Stretching zero-point energy of HMgCl

Consider the 2 bonds of HMgCl, leaving out all other motion: 1 is Mg–Cl (2.195 Å, a = 1.36 Å⁻¹); 2 is Mg–H (1.681 Å, a = 1.2 Å⁻¹). With Δrᵢ a bond's extension and aᵢ its Morse parameter, let xᵢ = aᵢΔrᵢ ∈ ℝ, pᵢ = −i∂/∂xᵢ and yᵢ = 1 − exp(−xᵢ). Wilson's kinetic matrix and B3LYP/def2-TZVPP force constants, rounded and without couplings under 0.4%, give symmetric matrices g and f. In cm⁻¹, H = p·gp + y·fy, with

p·gp = 2.19p₁² + 25.1p₂² − 2.3p₁p₂,
y·fy = 26200y₁² + 28000y₂² + 1200y₁y₂.

Bound its lowest eigenvalue E. All claims are about this model, not about experiment.

Bounds, including any figure marked "at least" or "at most", are rounded outwards (lower ones down, upper ones up); within lower bounds, ε and d·η/2 are rounded up, and the bonds' energies down, while the full N is shrunk slightly. The percentages below come from the printed numbers.

Uncoupled, each bond would be a Morse oscillator with energy √(gᵢᵢfᵢᵢ) − gᵢᵢ/4, in all 238.990 + 832.057 = 1071.047. Since |2gᵢⱼpᵢpⱼ| ≤ ε(gᵢᵢpᵢ² + gⱼⱼpⱼ²) for ε = |gᵢⱼ|/√(gᵢᵢgⱼⱼ), and likewise for f, paying for the cross terms leaves the shares (0.844, 0.844) of the gᵢᵢ and (0.977, 0.977) of the fᵢᵢ. So E ≥ 217.05 + 755.96 = 973.01, and with one quantum in bond 1 the next level is at least 1404.34.

Completing a square with any vector field F(x) gives p·gp ≥ div F − F·g⁻¹F. Take F = N(y − η) for a matrix N with diagonal d, so that div F = Σdᵢ(1 − yᵢ), and put η = f⁻¹d/2. What remains is a quadratic form, and

E ≥ tr N − d·η/2 whenever f − Nᵀg⁻¹N ⪰ 0.

For N = diag(208.8, 804.8) that matrix has the pivots 5800, 5.35, and E ≥ 1013.6 − 6.14. The choice N = √(gf) makes the matrix vanish. Its trace is half the sum of the harmonic frequencies 473.1, 1676.7, which before their rounding is at least 1074.9245. It has d = (237.24, 837.68) and η = (0.00419, 0.0149), whose unrounded values give d·η/2 ≤ 6.7244. A rounded version that passes the test exactly is N = [237.24, −28.73; −14.02, 837.67], which gives 1068.185.

From above, take the product of exp(−bᵢ(1 − mᵢ)xᵢ + bᵢyᵢ), with b = (109.4, 33.4) and means ⟨y⟩ = m = (0.00423, 0.0149). Its energy is 532.21 (kinetic) + 532.15 (variances) + 6.76 (m·fm). Ritz's method multiplies it by polynomials in y. Each distance below is to the best opposite bound, 1068.206818 or 1068.206880, relative to the anharmonic correction 6.7244.

method | bound | distance | time
N diagonal | ≥ 1007.46 | 903% | 20 ms
N full (4 entries) | ≥ 1068.2001 | 0.10% | 2 ms
degree 0 (1 function) | ≤ 1071.2 | 45% | 10 ms
degree 2 (6 functions) | ≤ 1068.246 | 0.58% | 10 ms
degree 4 (15 functions) | ≤ 1068.20728 | 0.0069% | 10 ms
degree 6 (28 functions) | ≤ 1068.206880 | 0.00092% | 10 ms

Temple's inequality, with the variance 0.02057 at degree 6 and the next level's bound 1404.34, gives E ≥ 1068.206818. That beats the full N. So 1068.206818 ≤ E ≤ 1068.206880 for HMgCl, and the uncoupled value is too high by at least 2.8.

Relative to the diagonal, bonds 1 and 2 are coupled by −0.155 in g and 0.022 in f, and their y's have correlation −0.074 in the Ritz state. Ignoring it costs at most 61 from below (N diagonal) and at most 3.0 from above (a product).

For other masses, recalculate the full N, and the Ritz value at degree 6 with b and m adapted to the new g. A deuteron on bond 2 makes g₂₂ = 13.07 and 835.872 ≤ E ≤ 835.883.

Gaps and ratios use the printed bounds unless stated. Intermediate decimals and uncertified values are each rounded from full precision. The final lower bound is from Temple's inequality. The rounded N that is printed proves less.